Completing the square for a quadratic-plus-quartic potential in three dimensions

(a) A particle in three dimensions has H = −∇² + V with V = r⁴/4 − 4r² (ħ²/2m = 1). E₀ is its lowest energy with angular momentum ℓ = 1. Bound E₀ from below by factorizing H, and from above by a trial state.
(b) As in (a), with V = r⁴/4 − 9r².

Bounds are rounded outwards (lower ones down, upper ones up). Gaps, and the percentages by which bounds miss, come from the rounded numbers as printed.

(a) Writing ψ = rYf(r), with Y a spherical harmonic, makes f a radial function in 5 dimensions, with ∇²f = f″ + 4f′/r and weight r⁴.

For real W(r), integrating ‖f′ + Wf‖² by parts gives H = A†A + U, with A = d/dr + W and U = V + div W − W², where div W = W′ + 4W/r (it is enough to treat f that vanish near r = 0). As A†A ≥ 0, E₀ ≥ inf U, and a number lies under U if the difference can be written with no negative term.

With W = ar², U = (1/4 − a²)r⁴ − 4r² + 6ar, and inf U is largest near a = 0.126. For W = r²/6,
  div W = r and W² = r⁴/36
  U = 2r⁴/9 − 4r² + r
  U + 121/8 = 2r⁴/9 − 4r² + r + 121/8 = r(r − 3)²(2r/9 + 4/3) + 2(r − 11/4)² ≥ 0
so E₀ ≥ −121/8 > −15.13.

With W = br² + ar, U = (1/4 − b²)r⁴ − 2abr³ − (a² + 4)r² + 6br + 5a, and inf U is largest near a = −1.10 and b = 0.500. For W = r²/2 − 7r/6,
  div W = 3r − 35/6 and W² = r⁴/4 − 7r³/6 + 49r²/36
  U = 7r³/6 − 193r²/36 + 3r − 35/6
  U + 111/8 = 7r³/6 − 193r²/36 + 3r + 193/24 = (r − 11/4)²(7r/6 + 1309/1248) + (25/3744)(r − 81/20)² ≥ 0
so E₀ ≥ −111/8 > −13.88.

Upper bound. The mean energy of any trial state is at least E₀. Take f = φ = r⁹ e^(−3r²/4), so that f′/φ = 9/r − 3r/2. Averaging over the normalized φ², ⟨rⁿ⁺²⟩/⟨rⁿ⟩ = (n + 23)/3, so ⟨1/r²⟩ = 1/7, ⟨r²⟩ = 23/3 and ⟨r⁴⟩ = 575/9. Then
  kinetic = ⟨9r²/4 − 27 + 81/r²⟩ = 69/4 − 27 + 81/7 = 51/28
  potential = ⟨r⁴/4 − 4r²⟩ = 575/36 − 92/3 = −529/36
and E₀ ≤ 51/28 − 529/36 = −811/63 < −12.87.

So −13.88 ≤ E₀ ≤ −12.87, a gap of 33% of the height above the bottom of the well (3.05). Numerically (uncertified) E₀ ≈ −12.946. On the same scale the lower bounds −15.13 and −13.88 miss it by 72% and 31%, and the upper by 2.5%. In the numerical state, and for the last W, ⟨A†A⟩ makes up 16% of E₀ + 111/8 and ⟨U + 111/8⟩ the other 84%.

(b) With W = ar², U = (1/4 − a²)r⁴ − 9r² + 6ar, and inf U is largest near a = 0.0390. For W = r²/30,
  div W = r/5 and W² = r⁴/900
  U = 56r⁴/225 − 9r² + r/5
  U + 403/5 = 56r⁴/225 − 9r² + r/5 + 403/5 = (r − 17/4)²(56r²/225 + 476r/225 + 25991/5850) + (128/2925)(r − 181/64)² ≥ 0
so E₀ ≥ −403/5 = −80.6.

With W = br² + ar, U = (1/4 − b²)r⁴ − 2abr³ − (a² + 9)r² + 6br + 5a, and inf U is largest near a = −1.98 and b = 0.500. For W = r²/2 − 2r,
  div W = 3r − 10 and W² = r⁴/4 − 2r³ + 4r²
  U = 2r³ − 13r² + 3r − 10
  U + 393/5 = 2r³ − 13r² + 3r + 343/5 = 2r(r − 17/4)² + 4(r − 265/64)² + 107/5120 ≥ 0
so E₀ ≥ −393/5 = −78.6.

Upper bound. Take f = φ = r³⁵ e^(−21r²/20), so that f′/φ = 35/r − 21r/10. Averaging over the normalized φ², ⟨rⁿ⁺²⟩/⟨rⁿ⟩ = 5(n + 75)/21, so ⟨1/r²⟩ = 21/365, ⟨r²⟩ = 125/7 and ⟨r⁴⟩ = 6875/21. Then
  kinetic = ⟨441r²/100 − 147 + 1225/r²⟩ = 315/4 − 147 + 5145/73 = 651/292
  potential = ⟨r⁴/4 − 9r²⟩ = 6875/84 − 1125/7 = −6625/84
and E₀ ≤ 651/292 − 6625/84 < −76.639.

So −78.600 ≤ E₀ ≤ −76.639, a gap of 45% of the height above the bottom of the well (4.33). Numerically (uncertified) E₀ ≈ −76.6698. On the same scale the lower bounds −80.600 and −78.600 miss it by 91% and 45%, and the upper by 0.71%. In the numerical state, and for the last W, ⟨A†A⟩ makes up 22% of E₀ + 393/5 and ⟨U + 393/5⟩ the other 78%.